Zero-point energy of ⁶⁹Ga¹⁴N from local energies

The ³Π state of ⁶⁹Ga¹⁴N, not rotating and with electron spin ignored, is modelled in cm⁻¹ on the whole line by

H = −4.186 d²/dx² + V, V = 22550y² − 600y³ + 1700y⁴, y = 1 − e⁻ˣ < 1.

Here x = 1.7(r − 1.858) for a bond length r in Å, and the reduced mass 11.639 u gives the kinetic coefficient K = 4.186. V was fitted to CCSD(T)/def2-TZVPP energies from 1.63 to 2.29 Å (rms error 3 cm⁻¹ about its unrounded minimum) and made to keep a single well outside that range; the rounded numbers define H.

Enclose the lowest eigenvalue E₀, and test the spectroscopic formulas for ⁶⁹Ga¹⁴N against it. All claims are about this model, not about experiment.

Bounds, including any figure marked "at least", are rounded outwards (lower ones down, upper ones up). Slacks and percentages come from the printed numbers.

Expanding, V = 22550(x² − 1.027x³ + 0.6986x⁴ + …). Perturbation theory then gives levels Y₀₀ + ωₑ(v + ½) − ωₑxₑ(v + ½)², with ωₑ = 2√(4.186·22550) = 614.47311, ωₑxₑ = 3.88526 and Dunham's constant Y₀₀ = 0.13161.

A Morse curve D(y − η)² has levels (2v + 1)√(KD)(1 − η) − K(v + ½)². With D = 22516 and η = 7.5×10⁻⁵, V minus that curve is about −0.0001267 + 3.377y + 34y² − 600y³ + 1700y⁴, which is at least −0.06 (lowest at y = −0.028). So

E₀ ≥ √(4.186·22516)·0.999925 − 4.186/4 − 0.06 ≥ 305.87.

For A = d/dx + W(y), H = K A†A + U with U = V − KW² + K(1 − y)dW/dy, so E₀ ≥ min U. A linear W repeats the Morse comparison. A term wy² in W would cancel the −600y³ at w ≈ −0.976, and keeps U bounded below for |w| < √(1700/4.186) = 20.2. Take

W = −0.51327 + 73.44y − 0.97y²,
U ≈ 306.317 + 0.03808y − 22.96y² − 3.606y³ + 1696y⁴.

U has minima 306.238 at y = −0.082 and 306.240 at y = 0.083, so E₀ ≥ 306.23. That removes 69% of the Morse bound's slack. It is still 0.17 under the best upper bound below, 306.3952228. In an uncertified grid solution the discarded K⟨A†A⟩ accounts for 0.00022 cm⁻¹, and the rest is the mean of U above the bound.

From above, take φ = exp(−72.98x − 73.5e⁻ˣ). Integrating by parts, 147⟨yⁿ⁺¹⟩ = (1.04 − n)⟨yⁿ⟩ + n⟨yⁿ⁻¹⟩, so ⟨y⟩ = 0.007075, ⟨y²⟩ = 0.00680464621, ⟨y³⟩ = 5.1818×10⁻⁵ and ⟨y⁴⟩ = 0.000138179. The kinetic energy is 4.186·72.98/2, and

E₀ ≤ ⟨H⟩ ≈ 152.747140 + 153.444772 − 0.031091 + 0.234905, at most 306.39573.

The local energy Hφ/φ ≈ 306.539 + 12.31y − 63.82y² − 600y³ + 1700y⁴ has variance σ² = 1.0832. Also V ≥ 22500y² − 1, which puts E₁ above 910.2. Temple's inequality, E₀ ≥ ⟨H⟩ − σ²/(E₁ − ⟨H⟩), then lowers ⟨H⟩ by 1.0832/(910.2 − 306.39573) ≈ 0.001794, to E₀ ≥ 306.39393.

Now multiply φ by a polynomial F(y). Any positive ψ gives Barta's bound E₀ ≥ min Hψ/ψ, which is the factorization with W = −ψ′/ψ; a linear program chooses F for it. Temple's bound uses the F of lowest energy (Ritz's). Each slack is the distance below 306.3952228, relative to the anharmonic shift |E₀ − ωₑ/2| = 0.841.

degree ≤ | Barta | slack | Temple | slack | Ritz (upper) | time
0 | 302.04 | 518% | 306.39393 | 0.15% | 306.39573 | 100 ms
2 | 305.73 | 79% | 306.3940 | 0.15% | 306.39571 | 400 ms
4 | 306.27 | 15% | 306.3952197 | 0.00037% | 306.3952236 | 500 ms
6 | 306.3937 | 0.18% | 306.3952227 | 1.2×10⁻⁵% | 306.3952228 | 700 ms
8 | 306.395159 | 0.0076% | 306.3952227 | 1.2×10⁻⁵% | 306.3952228 | 1.1 s

Barta's certificate for degree ≤ 4 is F = 1 − 0.00654y + 0.025y² + 0.35y³ + 0.112y⁴. Its local energy dips to 13188 at y = −2.111, 306.272 at y = −0.084 and 306.274 at y = 0.078, while φ has an rms width of 0.082 in y. Sturm's theorem shows that neither F nor (H − 306.27)(Fφ)/φ has a root with y ≤ 1.

Barta's bound passes Temple's for φ alone at degree 8. For ⁶⁹Ga¹⁴N the best enclosure is 306.3952227 ≤ E₀ ≤ 306.3952228 cm⁻¹. Hence ωₑ/2 = 307.237 is too high by at least 0.84, ωₑ/2 − ωₑxₑ/4 = 306.265 is too low by at least 0.12 and ωₑ/2 − ωₑxₑ/4 + Y₀₀ = 306.39685 is too high by at least 0.0016.

Gaps and ratios use the printed bounds unless stated. Intermediate decimals and uncertified values are each rounded from full precision. The final lower bound is the table's at degree 6, and the worked certificates are lower rungs.